The equation of state of the extended Hubbard model on the chain

Spin-½ electrons move on an infinite one-dimensional lattice. The bonds are j–(j+1). Each site has two bonds.

  H = Σ_bonds [−t T_ij + V n_i n_j] + Σ_sites U d_i,

with T_ij = Σ_σ (c†_iσ c_jσ + h.c.), n_i = n_i↑ + n_i↓ and d_i = n_i↑ n_i↓. Here t = 1, V = 0.5 and U = 8. Let e(n) be the ground-state energy per site at n electrons per site. What do bounds on it prove about the chemical potential, the charge gap at n = 1 and phase separation?

Bounds are rounded outwards (lower ones down, upper ones up), the lines' intercepts down and trial values Φ up. Percentages come from the printed numbers.

Lower bounds come from Anderson's argument. In a symmetry-averaged state equivalent terms have equal means, so one cell of H − μ Σ n_i has the same mean as any cluster operator h with the same total coefficient for each type of term. That mean is at least the lowest level of h over all particle numbers. The coefficients are optimized on the sites 0 1 2 3, and then on 0 1 2 3 4 5 6 7, there with T_ij and S_i·S_j allowed on further pairs (S_i the spin at i), in 9 s a point. Upper bounds are from matrix-product states of bond dimension up to 56. The gap between the two is given relative to the energy that the upper bound gains over uncorrelated sites, filled at random so as to minimize just the on-site terms.

At n = 1, with sites numbered from 1 as listed, the coefficients on four sites, at μ = 5, round to
  h = −0.5(T_12 + T_34)/2 − 0.5 T_23 + 0.36(d_1 + d_4)/2 + 7.64(d_2 + d_3)/2 + 0.25(n_1 n_2 + n_3 n_4)/2 + 0.25 n_2 n_3 − 0.43(n_1 + n_4)/2 − 4.57(n_2 + n_3)/2.
With 0, 1, 2, … electrons the lowest levels are about 0.00, −2.81, −4.65, −4.79, −4.899, −4.79, −4.65, −2.81, 0.00. The proved minimum gives e ≥ −4.8989 + 5 = 0.1011.

The table's other lower bounds, including all those on 8 sites, come from separate certificates that are not shown. Unless stated otherwise, what follows uses the better lower bound in each row. Each certificate holds at every density, as a line of slope μ below e(n).
n | lower bound, 4 sites | lower bound, 8 sites | upper bound | uncorrelated sites | gap | the better bound's line
1/3 | −0.5955 | −0.5646 | −0.5512 | 0.0556 | 2.2% | −0.2066 − 1.074n
1/2 | −0.7366 | −0.6588 | −0.6348 | 0.1250 | 3.2% | −0.6583 − 0.001n
2/3 | −0.6173 | −0.5598 | −0.5371 | 0.2222 | 3.0% | −1.3312 + 1.157n
1 | 0.1011 | 0.1470 | 0.1543 | 0.5000 | 2.1% | −4.854 + 5.001n
4/3 | 2.7160 | 2.7736 | 2.7962 | 3.5556 | 3.0% | −9.0144 + 8.841n
3/2 | 4.2634 | 4.3412 | 4.3652 | 5.1250 | 3.2% | −10.7098 + 10.034n
5/3 | 6.0712 | 6.1020 | 6.1155 | 6.7222 | 2.2% | −12.3564 + 11.075n
Exactly, e(0) = 0 and e(2) = 10.

Since e is convex, its slopes on either side of n lie between those of any chords to a lower and a higher density. The best chords give:
  n = 1/3: μ ≥ (−0.5646 − 0)/(1/3) ≥ −1.70 and μ ≤ (−0.6348 + 0.5646)/(1/6) ≤ −0.42
  n = 1/2: μ ≥ (−0.6588 + 0.5512)/(1/6) ≥ −0.65 and μ ≤ (−0.5371 + 0.6588)/(1/6) ≤ 0.74
  n = 2/3: μ ≥ (−0.5598 + 0.6348)/(1/6) ≥ 0.45 and μ ≤ (0.1543 + 0.5598)/(1/3) ≤ 2.15
  n = 1: μ ≥ (0.1470 + 0.5371)/(1/3) ≥ 2.05 and μ ≤ (2.7962 − 0.1470)/(1/3) ≤ 7.95
  n = 4/3: μ ≥ (2.7736 − 0.1543)/(1/3) ≥ 7.85 and μ ≤ (4.3652 − 2.7736)/(1/6) ≤ 9.55
  n = 3/2: μ ≥ (4.3412 − 2.7962)/(1/6) ≥ 9.27 and μ ≤ (6.1155 − 4.3412)/(1/6) ≤ 10.65
  n = 5/3: μ ≥ (6.1020 − 4.3652)/(1/6) ≥ 10.42 and μ ≤ (10 − 6.1020)/(1/3) ≤ 11.70
The charge gap at n = 1, the jump of the slope, is at most 7.95 − 2.05 = 5.9. Chords cannot show that it is positive.

If two densities coexist, e is linear between them. That rules out these pairs, and any that enclose them:
  0 and 1/2: mixed with weights 1/3 and 2/3, they have energy at least −0.4392, but e(1/3) ≤ −0.5512;
  1/3 and 2/3: mixed with weights 1/2 and 1/2, they have energy at least −0.5622, but e(1/2) ≤ −0.6348;
  1/2 and 1: mixed with weights 2/3 and 1/3, they have energy at least −0.3902, but e(2/3) ≤ −0.5371;
  2/3 and 4/3: mixed with weights 1/2 and 1/2, they have energy at least 1.1069, but e(1) ≤ 0.1543;
  1 and 3/2: mixed with weights 1/3 and 2/3, they have energy at least 2.9431, but e(4/3) ≤ 2.7962;
  4/3 and 5/3: mixed with weights 1/2 and 1/2, they have energy at least 4.4378, but e(3/2) ≤ 4.3652;
  3/2 and 2: mixed with weights 2/3 and 1/3, they have energy at least 6.2274, but e(5/3) ≤ 6.1155.

At a given μ the density minimizes e − μn. A line a + sn and a trial value Φ of e − μn then require a + (s − μ)n ≤ Φ.
  At μ = 1.5 the state with n = 2/3 reaches −1.5371, so n ≥ (−1.5371 + 1.3312)/(1.157 − 1.5) ≥ 0.60 and n ≤ (−1.5371 + 4.8540)/(5.001 − 1.5) ≤ 0.95.
  At μ = 4 the state with n = 1 reaches −3.8457, so n ≥ (−3.8457 + 1.3312)/(1.157 − 4) ≥ 0.88 and n ≤ (−3.8457 + 4.8540)/(5.001 − 4) ≤ 1.01.
  At μ = 6 the state with n = 1 reaches −5.8457, so n ≥ (−5.8457 + 4.8540)/(5.001 − 6) ≥ 0.99 and n ≤ (−5.8457 + 9.0144)/(8.841 − 6) ≤ 1.12.
  At μ = 8.5 the state with n = 4/3 reaches −8.5371, so n ≥ (−8.5371 + 4.8540)/(5.001 − 8.5) ≥ 1.05 and n ≤ (−8.5371 + 9.0144)/(8.841 − 8.5) ≤ 1.40.